Frustrating spins 1/2 on a ring of 4 diamonds

All 12 sites have spin s = 1/2. H = Σ J Sᵢ·Sⱼ over 20 bonds:
J = 1 on 1–2, 1–3, 1–11, 1–12, 2–4, 3–4, 4–5, 4–6, 5–7, 6–7, 7–9, 8–9, 9–10, 10–11, 10–12
J = x on 2–3, 5–6, 7–8, 8–10, 11–12
As x rises from 0, bound the first point x* at which the ground state's total spin changes.

Bounds are rounded outwards (lower ones down, upper ones up), and the intercepts and slopes of the states' lines are rounded up. Percentages come from the printed bounds.

Write H = A + xB. For x ≤ 0, Lieb–Mattis applies to the sublattices {1,4,7,8,10} and {2,3,5,6,9,11,12}, of spins 5×1/2 = 5/2 and 7×1/2 = 7/2, so S = 1. Let E be the lowest energy with S = 1, and F that of the other 6 sectors. Certified diagonalization (<0.1 s) gives, at x = 0:
S | multiplets | energy ≥ | slope ⟨B⟩ ≤
0 | 132 | −5.272 | 1.045
1 | 297 | −5.803 | 1.108
2 | 275 | −5.193 | 0.803
3 | 154 | −3.811 | 1.108
4 | 54 | −1.690 | 1.137
The 2 sectors left out have energy ≥ 0.860.

Split B into solvable pieces, with S(…) summing spins:
  S₈·S(7,10) ≥ −(1/2)×(1 + 1) = −1
  S₂·S₃ ≥ −(1/2)×(1/2 + 1) = −0.75
  S₅·S₆ ≥ −(1/2)×(1/2 + 1) = −0.75; likewise S₁₁·S₁₂
So B ≥ −1 − 0.75 − 2×0.75 = −3.25. By Weyl, F ≥ −5.272 − 3.25x while E's state at x = 0 gives E ≤ −5.802 + 1.108x, so x* ≥ 0.53/4.358 ≥ 0.121.

E and F are concave, so they lie above their chords and below their states' lines ⟨A⟩ + x⟨B⟩. The spin holds while one of E's lines is under F's chords, and has changed once one of F's lines is under E's chords. A coarse scan first finds the spin changed at x = 1, so start there.
x = 1: E ≥ −4.82 with line −3.718 − 1.1x, and F ≥ −5.001 (S = 0) with line −2.749 − 2.249x.
  −5.802 + 1.108x minus F's chord is −0.53 at 0 and 0.307 at 1, so x* ≥ 1×0.53/0.837 ≥ 0.63.
  −2.749 − 2.249x minus E's chord is 3.054 at 0 and −0.178 at 1, so x* ≤ 1×3.054/3.232 ≤ 0.95.
x = 0.8: E ≥ −4.984 with line −5.691 + 0.886x, and F ≥ −4.961 (S = 0) with line −4.844 − 0.145x.
  [0, 0.8] is safe: at worst, at 0.8, −4.982 < −4.961.
  −5.691 + 0.886x minus F's chord is −0.0212 at 0.8 and 0.196 at 1, so x* ≥ 0.8 + 0.2×0.0212/0.2172 ≥ 0.8195.
  −4.844 − 0.145x minus E's chord is 0.024 at 0.8 and −0.169 at 1, so x* ≤ 0.8 + 0.2×0.024/0.193 ≤ 0.8249.
x = 0.828: E ≥ −4.959 with line −5.6788 + 0.8695x, and F ≥ −4.9653 (S = 0) with line −4.8343 − 0.158x.
  −5.6788 + 0.8695x minus F's chord is −0.0222 at 0.8 and 0.006446 at 0.828, so x* ≥ 0.8 + 0.028×0.0222/0.028646 ≥ 0.8216.
  −4.8343 − 0.158x minus E's chord is 0.0233 at 0.8 and −0.006124 at 0.828, so x* ≤ 0.8 + 0.028×0.0233/0.029424 ≤ 0.8222.

So 0.8216 ≤ x* ≤ 0.8222. The width is 0.073% of the lower end, and Weyl's bound reached 15% of that end. To first order in x, S = 2 would cross at (−5.193 + 5.803)/(1.108 − 0.803) ≈ 2.00. Classical spins start to cant near 0.333. Further diagonalization finds a ground state with S = 0 at x = 0.824, 1 and 1.5; S = 0 or 1 (tied to rounding) at x = 2, 3, 5 and 10.